Bounds along a uniform stretch of BH₃⁶⁺ (line)

Two electrons move in the continuum around fixed nuclei: H(1), B, H(2) and H(3) lie on a line in that order, with spacing R. In atomic units Ĥ = h₁ + h₂ + 1/r₁₂ + 14.3333…/R, with h = −∇²/2 − 1/r_H(1) − 5/r_B − 1/r_H(2) − 1/r_H(3), and the last term of Ĥ is the Coulomb energy among the centres. A third electron is also added, with its own h and repulsions. The point group is C∞v, of whose rotations about the z axis only multiples of 45° are used to sort the states. Enclose the lowest singlet, triplet, doublet and quartet at R = 0.8, 1.25 and 2, and the two-electron levels between those sizes.

Bounds are rounded outwards (lower ones down, upper ones up), with a²L rounded down and the tangents' coefficients up. Gaps come from the printed numbers.

Certified lower bounds on the lowest few levels of h are:

R | 1σ | 2σ | 3σ | 1π
0.8 | −15.633 | −6.687 | −5.749 | −5.578
1.25 | −14.511 | −5.541 | −5.119 | −4.906
2 | −13.767 | −4.541 | −4.394 | −4.318

The electrons' repulsion is positive, so filling those levels gives a lower bound, called bare. Bazley's bound restores part of the repulsion, by the Cauchy–Schwarz inequality 1/r₁₂ ≥ (Q r₁₂ Q)⁻¹ on a set Q of orbital pairs. Correlated Gaussians give the upper bound. If that lies below Bazley's bound ρ on the next level of the same symmetry (or a later one, if several are treated together), their residual, weighted by the inverse kinetic energy, gives a third lower bound (Temple and Lehmann). The lowest singlet has no node and so is totally symmetric, while for other spins the lower bounds are taken over every symmetry and Gaussians are tried in the likeliest. The leading configurations' weights are uncertified. These first tables omit the Coulomb energy among the centres, and give in brackets the gap to the upper bound as a share of the trial function's mean electron repulsion W.

R | lowest singlet found | W | bare | Bazley | ρ | best enclosure
0.8 | ¹Σ⁺ (1σ)² 99% | 2.816 | −31.266 | −28.517 (8.2%) | −21.038 | [−28.2873103, −28.2872449] (0.0023%)
1.25 | ¹Σ⁺ (1σ)² 98% | 2.814 | −29.022 | −26.260 (8.1%) | −18.958 | [−26.0331912, −26.0331714] (0.00070%)
2 | ¹Σ⁺ (1σ)² 98% | 2.815 | −27.534 | −24.757 (8.0%) | −17.289 | [−24.5311465, −24.5311352] (0.00040%)

R | lowest triplet found | W | bare | Bazley | ρ | best enclosure
0.8 | ³Σ⁺ 1σ 2σ 97% | 1.102 | −22.320 | −21.176 (1.5%) | −20.333 | [−21.16038, −21.15904] (0.12%)
1.25 | ³Σ⁺ 1σ 2σ 95% | 0.946 | −20.052 | −19.045 (2.0%) | −18.676 | [−19.02868, −19.02648] (0.23%)
2 | ³Σ⁺ 1σ 2σ 76%, 1σ 3σ 19% | 0.839 | −18.308 | −17.370 (2.9%) | −17.246 | [−17.35008, −17.34607] (0.48%)

R | lowest doublet found | W | bare | Bazley | ρ | best enclosure
0.8 | ²Σ⁺ | 4.828 | −37.953 | −32.965 (5.3%) | −32.15 | [−32.7789, −32.7082] (1.5%)
1.25 | ²Σ⁺ | 4.459 | −34.563 | −29.885 (5.4%) | −29.484 | [−29.799, −29.642] (3.5%)
2 | ²Σ⁺ | 4.174 | −32.075 | −27.577 (5.7%) | −26.816 (above two levels) | [−27.428, −27.337] (2.2%)

R | lowest quartet found | W | bare | Bazley | ρ | best enclosure
0.8 | ⁴Σ⁺ | 2.698 | −28.069 | −25.232 (1.1%) | −23.677 | [−25.232, −25.2015] (1.1%)
1.25 | ⁴Σ⁺ | 2.325 | −25.171 | −22.673 (1.3%) | −21.45 | [−22.673, −22.6438] (1.3%)
2 | ⁴Σ⁺ | 2.068 | −22.702 | −20.368 (1.6%) | −19.502 | [−20.368, −20.3358] (1.6%)

R | triplet − singlet with Bazley's bounds | with the best
0.8 | [7.1112449, 7.35796] | [7.1268649, 7.1282703]
1.25 | [6.9881714, 7.23352] | [7.0044914, 7.0067112]
2 | [7.1611352, 7.41093] | [7.1810552, 7.1850765]

Scaling lengths by R turns R²Ĥ into a kinetic energy plus R times a fixed potential, so for the total energy R²E is concave. At each size a, adding the centres' unrounded energy gives totals L ≤ E ≤ U. Chords of a²L bound R²E from below, and the trial function, of kinetic energy T, gives the tangent a²T + a(U − T)R from above. U is raised by 0.0001, which covers the rounding of T for R ≥ a/2.

a | singlet [L, U] | T | a²L | tangent | halfway to the next size
0.8 | [−10.3707, −10.3704] | 22.0629 | −6.6373 | 14.1203 − 25.9466R | E(1.025) ∈ [−14.0, −11.8]
1.25 | [−14.5666, −14.5664] | 22.0223 | −22.7604 | 34.4099 − 45.7358R | E(1.625) ∈ [−17.5, −15.1]
2 | [−17.3645, −17.3643] | 22.0302 | −69.4580 | 88.1208 − 78.7890R | —

a | triplet [L, U] | T | a²L | tangent | halfway to the next size
0.8 | [−3.2438, −3.2422] | 15.7896 | −2.0761 | 10.1054 − 15.2254R | E(1.025) ∈ [−6.7, −5.2]
1.25 | [−7.5621, −7.5597] | 14.8332 | −11.8158 | 23.1769 − 27.9911R | E(1.625) ∈ [−10.0, −8.4]
2 | [−10.1835, −10.1793] | 14.4262 | −40.7340 | 57.7048 − 49.2110R | —